Testing second-order perturbation theory for a quartic single well

(a) A particle on the line has H = −d²/dx² + V with V = x⁴/3 + 2x³/3 + x² − 4x/5 (ħ²/2m = 1). E₀ is its lowest energy. Let C be the energy through second order in P = x⁴/3 + 2x³/3 − 4x/5. First order is too high and the second-order term is negative, which suggests E₀ ≥ C. Prove or refute this.
(b) As in (a), with V = x⁴/3 + 2x³/3 + x² − 4x/3 and P = x⁴/3 + 2x³/3 − 4x/3.
(c) As in (a), with V = x⁴/3 + 2x³/3 + x² − 4x and P = x⁴/3 + 2x³/3 − 4x.

Bounds are rounded outwards (lower ones down, upper ones up), and in the proof C is rounded towards E₀. Gaps and percentages come from the rounded numbers as printed.

(a) Without P the state is φ = e^(−x²/2), at energy 1. Averaging over the normalized φ², x is Gaussian with mean 0 and variance 1/2, so ⟨x⟩ = 0, ⟨x²⟩ = 1/2, ⟨x³⟩ = 0, ⟨x⁴⟩ = 3/4, ⟨x⁵⟩ = 0, ⟨x⁶⟩ = 15/8, ⟨x⁷⟩ = 0 and ⟨x⁸⟩ = 105/16. Then the first order is ⟨x⁴/3 + 2x³/3 − 4x/5⟩ = 1/4. The correction gφ solves −g″ + 2xg′ = −x⁴/3 − 2x³/3 + 4x/5 + 1/4, and matching powers gives g = −x⁴/24 − x³/9 − x²/8 + x/15. The second order is
  ⟨g(P − 1/4)⟩ = ⟨−x⁸/72 − 7x⁷/108 − 25x⁶/216 − x⁵/36 + 23x⁴/160 + 23x³/180 − 53x²/2400 − x/60⟩ = −35/384 − 125/576 + 69/640 − 53/4800 = −761/3600
so C = 1 + 1/4 − 761/3600 = 3739/3600 < 1.039.

For real W(x), integrating ‖ψ′ + Wψ‖² by parts gives H = A†A + U, with A = d/dx + W and U = V + W′ − W². As A†A ≥ 0, E₀ ≥ inf U, and a number lies under U if the difference can be written with no negative term. With W = kx² + bx + a, U = (1/3 − k²)x⁴ + (2/3 − 2bk)x³ + (−2ak − b² + 1)x² + (−2ab + 2k − 4/5)x + b − a², and inf U is largest near a = −0.0981, b = 1.13 and k = 0.283. For W = x²/4 + 9x/8 − 7/64,
  W′ = x/2 + 9/8 and W² = x⁴/16 + 9x³/16 + 155x²/128 − 63x/256 + 49/4096
  U = 13x⁴/48 + 5x³/48 − 27x²/128 − 69x/1280 + 4559/4096
  U − 53/50 = (x + 3/4)²[(13/48)(x − 29/52)² + 5/16536] + (9/1696)(x − 61/60)² ≥ 0
so E₀ ≥ 53/50 = 1.06. That exceeds C, so the claim is true here.

Upper bound. The mean energy of any trial state is at least E₀. Take ψ = φ = e^(−2x²/3), so that ψ′/φ = −4x/3. Averaging over the normalized φ², x is Gaussian with mean 0 and variance 3/8, so ⟨x⟩ = 0, ⟨x²⟩ = 3/8, ⟨x³⟩ = 0 and ⟨x⁴⟩ = 27/64. Then
  kinetic = ⟨16x²/9⟩ = 2/3
  potential = ⟨x⁴/3 + 2x³/3 + x² − 4x/5⟩ = 9/64 + 3/8 = 33/64
and E₀ ≤ 2/3 + 33/64 = 227/192 < 1.183.

So 1.060 ≤ E₀ ≤ 1.183, a gap of 9.5% of the zero-point energy (1.29). Numerically (uncertified) E₀ ≈ 1.1634. On the same scale the lower bound misses it by 8.0%, and the upper by 1.5%. C ≈ 1.0386 lies below the numerical E₀ by 9.7% of that scale.

(b) Without P the state is φ = e^(−x²/2), at energy 1. Averaging over the normalized φ², x is Gaussian with mean 0 and variance 1/2, so ⟨x⟩ = 0, ⟨x²⟩ = 1/2, ⟨x³⟩ = 0, ⟨x⁴⟩ = 3/4, ⟨x⁵⟩ = 0, ⟨x⁶⟩ = 15/8, ⟨x⁷⟩ = 0 and ⟨x⁸⟩ = 105/16. Then the first order is ⟨x⁴/3 + 2x³/3 − 4x/3⟩ = 1/4. The correction gφ solves −g″ + 2xg′ = −x⁴/3 − 2x³/3 + 4x/3 + 1/4, and matching powers gives g = −x⁴/24 − x³/9 − x²/8 + x/3. The second order is
  ⟨g(P − 1/4)⟩ = ⟨−x⁸/72 − 7x⁷/108 − 25x⁶/216 + x⁵/12 + 329x⁴/864 + 7x³/36 − 119x²/288 − x/12⟩ = −35/384 − 125/576 + 329/1152 − 119/576 = −11/48
so C = 1 + 1/4 − 11/48 = 49/48 < 1.021.

With W = kx² + bx + a, U = (1/3 − k²)x⁴ + (2/3 − 2bk)x³ + (−2ak − b² + 1)x² + (−2ab + 2k − 4/3)x + b − a², and inf U is largest near a = −0.302, b = 1.16 and k = 0.339. For W = x²/3 + 7x/6 − 3/10,
  W′ = 2x/3 + 7/6 and W² = x⁴/9 + 7x³/9 + 209x²/180 − 7x/10 + 9/100
  U = 2x⁴/9 − x³/9 − 29x²/180 + x/30 + 323/300
  U − 31/30 = 2x⁴/9 − x³/9 − 29x²/180 + x/30 + 13/300 = (2/9)(x² − x/4 − 5/12)² + (7/792)(x − 11/15)² + 2x²/1485 ≥ 0
so E₀ ≥ 31/30 > 1.033. That exceeds C, so the claim is true here.

Upper bound. Take ψ = φ = e^(−3(x − 1/6)²/4), so that ψ′/φ = 1/4 − 3x/2. Averaging over the normalized φ², x is Gaussian with mean 1/6 and variance 1/3, so ⟨x⟩ = 1/6, ⟨x²⟩ = 13/36, ⟨x³⟩ = 37/216 and ⟨x⁴⟩ = 505/1296. Then
  kinetic = ⟨9x²/4 − 3x/4 + 1/16⟩ = 13/16 − 1/8 + 1/16 = 3/4
  potential = ⟨x⁴/3 + 2x³/3 + x² − 4x/3⟩ = 505/3888 + 37/324 + 13/36 − 2/9 = 1489/3888
and E₀ ≤ 3/4 + 1489/3888 = 4405/3888 < 1.133.

So 1.033 ≤ E₀ ≤ 1.133, a gap of 7.0% of the zero-point energy (1.43). Numerically (uncertified) E₀ ≈ 1.1099. On the same scale the lower bound misses it by 5.4%, and the upper by 1.6%. C ≈ 1.0208 lies below the numerical E₀ by 6.2% of that scale.

(c) Without P the state is φ = e^(−x²/2), at energy 1. Averaging over the normalized φ², x is Gaussian with mean 0 and variance 1/2, so ⟨x⟩ = 0, ⟨x²⟩ = 1/2, ⟨x³⟩ = 0, ⟨x⁴⟩ = 3/4, ⟨x⁵⟩ = 0, ⟨x⁶⟩ = 15/8, ⟨x⁷⟩ = 0 and ⟨x⁸⟩ = 105/16. Then the first order is ⟨x⁴/3 + 2x³/3 − 4x⟩ = 1/4. The correction gφ solves −g″ + 2xg′ = −x⁴/3 − 2x³/3 + 4x + 1/4, and matching powers gives g = −x⁴/24 − x³/9 − x²/8 + 5x/3. The second order is
  ⟨g(P − 1/4)⟩ = ⟨−x⁸/72 − 7x⁷/108 − 25x⁶/216 + 23x⁵/36 + 451x⁴/288 + 19x³/36 − 637x²/96 − 5x/12⟩ = −35/384 − 125/576 + 451/384 − 637/192 = −353/144
so C = 1 + 1/4 − 353/144 = −173/144 < −1.20.

With W = bx + a, U = x⁴/3 + 2x³/3 + (1 − b²)x² − (2ab + 4)x + b − a², and inf U is largest near a = −1.05 and b = 1.35. For W = 4x/3 − 1,
  W′ = 4/3 and W² = 16x²/9 − 8x/3 + 1
  U = x⁴/3 + 2x³/3 − 7x²/9 − 4x/3 + 1/3
  U + 4/5 = x⁴/3 + 2x³/3 − 7x²/9 − 4x/3 + 17/15 = (1/3)(x² + x − 9/5)² + (4/45)(x − 3/4)² + 1/300 ≥ 0
so E₀ ≥ −4/5 = −0.8. That exceeds C, so the claim is true here.

Upper bound. Take ψ = φ = e^(−(x − 2/3)²), so that ψ′/φ = 4/3 − 2x. Averaging over the normalized φ², x is Gaussian with mean 2/3 and variance 1/4, so ⟨x⟩ = 2/3, ⟨x²⟩ = 25/36, ⟨x³⟩ = 43/54 and ⟨x⁴⟩ = 1363/1296. Then
  kinetic = ⟨4x² − 16x/3 + 16/9⟩ = 25/9 − 32/9 + 16/9 = 1
  potential = ⟨x⁴/3 + 2x³/3 + x² − 4x⟩ = 1363/3888 + 43/81 + 25/36 − 8/3 = −4241/3888
and E₀ ≤ 1 − 4241/3888 = −353/3888 < −0.09.

So −0.80 ≤ E₀ ≤ −0.09, a gap of 36% of the zero-point energy (1.98). Numerically (uncertified) E₀ ≈ −0.115. On the same scale the lower bound misses it by 35%, and the upper by 1.3%. C ≈ −1.201 lies below the numerical E₀ by 55% of that scale.